Anticommuting sets for a compass model in a field on an infinite comb

Each site has a spin ½ with Pauli matrices X, Y, Z, and a string is a product of these. H is the sum of h over all shifts of the site numbers by multiples of 2. Enclose the ground-state energy per cell, e₀, for
  (a) h = −Z₁Z₂ − 4X₁X₃ − X₁ − X₂ − Z₁ − Z₂
  (b) h = −X₁X₂ − Z₁Z₃ − Y₁ − Y₂
  (c) h = 2Z₁Z₂ + 4X₁X₃ − Y₁ − 2Y₂
  (d) h = −3X₁X₂ − Z₁Z₃ − Z₁ − Z₂

Bounds are rounded outwards (lower ones down, upper ones up). Percentages come from the rounded numbers as printed.

(a) Giving each term its own lowest eigenvalue, e₀ ≥ −9. After averaging the state over shifts, a string and its shifts have the same mean. These terms anticommute:
  Z₁Z₂ with X₁X₃, X₁, X₂
  X₁X₃ with Z₁, Z₃Z₄, Z₃
  X₁ with Z₁
  X₂ with Z₂
A sum Σ aP of mutually anticommuting strings squares to Σ a², so it is at least −√(Σ a²). Splitting the terms into such groups,
  −X₁ − Z₁ ≥ −√(1 + 1) = −√2
  −X₂ − Z₂ ≥ −√(1 + 1) = −√2
  −Z₁Z₂ − 4X₁X₃ ≥ −√(1 + 16) = −√17
and e₀ ≥ −2√2 − √17 ≥ −6.9516.

Putting a = ⟨P⟩ gives Σ⟨P⟩² ≤ 1 on any such set. These inequalities can be added with weights, even where the sets overlap. The weighted sets
  3 × {X₁, Z₁}
  4 × {X₂, Z₂}
  8 × {Z₁Z₂, X₁X₃}
  5 × {X₁X₃, Z₁}
add up to 8⟨Z₁Z₂⟩² + 13⟨X₁X₃⟩² + 3⟨X₁⟩² + 4⟨X₂⟩² + 8⟨Z₁⟩² + 4⟨Z₂⟩² ≤ 20. By Cauchy–Schwarz, with each squared coupling divided by its coefficient in that sum,
  ⟨h⟩² ≤ 20·(1/8 + 16/13 + 1/3 + 1/4 + 1/8 + 1/4) = 1805/39,
so e₀ ≥ −6.8031.

For an upper bound, take the state (unnormalized, with Z = 1 on ↑), repeated every two sites:
  5|↑↑⟩ + 2|↑↓⟩ + 4|↓↑⟩ + 2|↓↓⟩ on sites 1 and 2, with ⟨X₁⟩ = 48/49, ⟨Z₁⟩ = ⟨Z₁Z₂⟩ = 9/49, ⟨X₂⟩ = 36/49, ⟨Z₂⟩ = 33/49
A term's mean is the product of its parts' means in the blocks. This gives ⟨h⟩ = −9/49 − 4·(48/49)·(48/49) − 48/49 − 36/49 − 9/49 − 33/49 ≤ −6.5935.

Hence −6.8031 ≤ e₀ ≤ −6.5935, a gap of 3.2% of the trial energy's depth below the spectrum's mean (at 0). A ring of 12 sites gives −6.603 (uncertified).

(b) Term by term, e₀ ≥ −4. These terms anticommute:
  X₁X₂ with Z₁Z₃, Y₁, Y₂
  Z₁Z₃ with Y₁, X₃X₄, Y₃
Grouping the terms,
  −Y₁ − X₁X₂ − Z₁Z₃ ≥ −√(1 + 1 + 1) = −√3
  −Y₂ ≥ −1
and e₀ ≥ −1 − √3 ≥ −2.7321.

The weighted sets
  2 × {X₁X₂, Y₂}
  3 × {X₁X₂, Z₁Z₃, Y₁}
add up to 5⟨X₁X₂⟩² + 3⟨Z₁Z₃⟩² + 3⟨Y₁⟩² + 2⟨Y₂⟩² ≤ 5. By Cauchy–Schwarz,
  ⟨h⟩² ≤ 5·(1/5 + 1/3 + 1/3 + 1/2) = 41/6,
so e₀ ≥ −2.6141.

For an upper bound, take the state, repeated every two sites:
  −6i|↑↑⟩ + 7|↑↓⟩ + 3|↓↑⟩ + i|↓↓⟩ on sites 1 and 2, with ⟨Y₁⟩ = 10/19, ⟨Z₁⟩ = 15/19, ⟨Y₂⟩ = 18/19, ⟨X₁X₂⟩ = 6/19
This gives ⟨h⟩ = −6/19 − (15/19)·(15/19) − 10/19 − 18/19 = −871/361 ≤ −2.4127.

Hence −2.6141 ≤ e₀ ≤ −2.4127, a gap of 8.3% of the trial energy's depth below the spectrum's mean (at 0). A ring of 12 sites gives −2.466.

(c) Term by term, e₀ ≥ −9. These terms anticommute:
  Z₁Z₂ with X₁X₃, Y₁, Y₂
  X₁X₃ with Y₁, Z₃Z₄, Y₃
Grouping the terms,
  −Y₁ + 2Z₁Z₂ + 4X₁X₃ ≥ −√(1 + 4 + 16) = −√21
  −2Y₂ ≥ −2
and e₀ ≥ −2 − √21 ≥ −6.5826.

The weighted sets
  1 × {Z₁Z₂, Y₂}
  2 × {Z₁Z₂, X₁X₃, Y₁}
add up to 3⟨Z₁Z₂⟩² + 2⟨X₁X₃⟩² + 2⟨Y₁⟩² + ⟨Y₂⟩² ≤ 3. By Cauchy–Schwarz,
  ⟨h⟩² ≤ 3·(4/3 + 16/2 + 1/2 + 4) = 83/2,
so e₀ ≥ −√166/2 ≥ −6.4421.

For an upper bound, start from the uniform mixture with Y₂ = 1, X₁X₃ = −1, repeated every two sites. With c = cos θ and s = sin θ, U = exp(iθG/2) has U†PU = cP + i·sPG if P anticommutes with G. Apply U, with all its repeats, for
  G = Z₁X₂, c₁ = 40/41, s₁ = 9/41
Only products of the fixed strings have nonzero means in the starting state, so ⟨Z₁Z₂⟩ = −s₁ = −9/41, ⟨X₁X₃⟩ = −c₁² = −1600/1681, ⟨Y₁⟩ = 0, ⟨Y₂⟩ = c₁ = 40/41. This gives ⟨h⟩ = 2·(−9/41) + 4·(−1600/1681) − 2·(40/41) ≤ −6.1975.

Hence −6.4421 ≤ e₀ ≤ −6.1975, a gap of 3.9% of the trial energy's depth below the spectrum's mean (at 0). A ring of 12 sites gives −6.264.

(d) Term by term, e₀ ≥ −6. These terms anticommute:
  X₁X₂ with Z₁Z₃, Z₁, Z₂
  Z₁Z₃ with X₃X₄
Grouping the terms,
  −3X₁X₂ − Z₂ ≥ −√(9 + 1) = −√10
  −Z₁ − Z₁Z₃ ≥ −2 (term by term)
and e₀ ≥ −2 − √10 ≥ −5.1623.

The weighted sets
  1 × {X₁X₂, Z₁}
  1 × {X₁X₂, Z₂}
  1 × {X₁X₂, Z₁Z₃}
add up to 3⟨X₁X₂⟩² + ⟨Z₁Z₃⟩² + ⟨Z₁⟩² + ⟨Z₂⟩² ≤ 3. By Cauchy–Schwarz,
  ⟨h⟩² ≤ 3·(9/3 + 1 + 1 + 1) = 18,
so e₀ ≥ −3√2 ≥ −4.2427.

For an upper bound, take the state, repeated every two sites:
  3|↑↑⟩ + |↓↓⟩ on sites 1 and 2, with ⟨Z₁⟩ = ⟨Z₂⟩ = 4/5, ⟨X₁X₂⟩ = 3/5
This gives ⟨h⟩ = −3·(3/5) − (4/5)·(4/5) − 4/5 − 4/5 = −4.04.

Hence −4.2427 ≤ e₀ ≤ −4.04, a gap of 5.0% of the trial energy's depth below the spectrum's mean (at 0). A ring of 12 sites gives −4.059.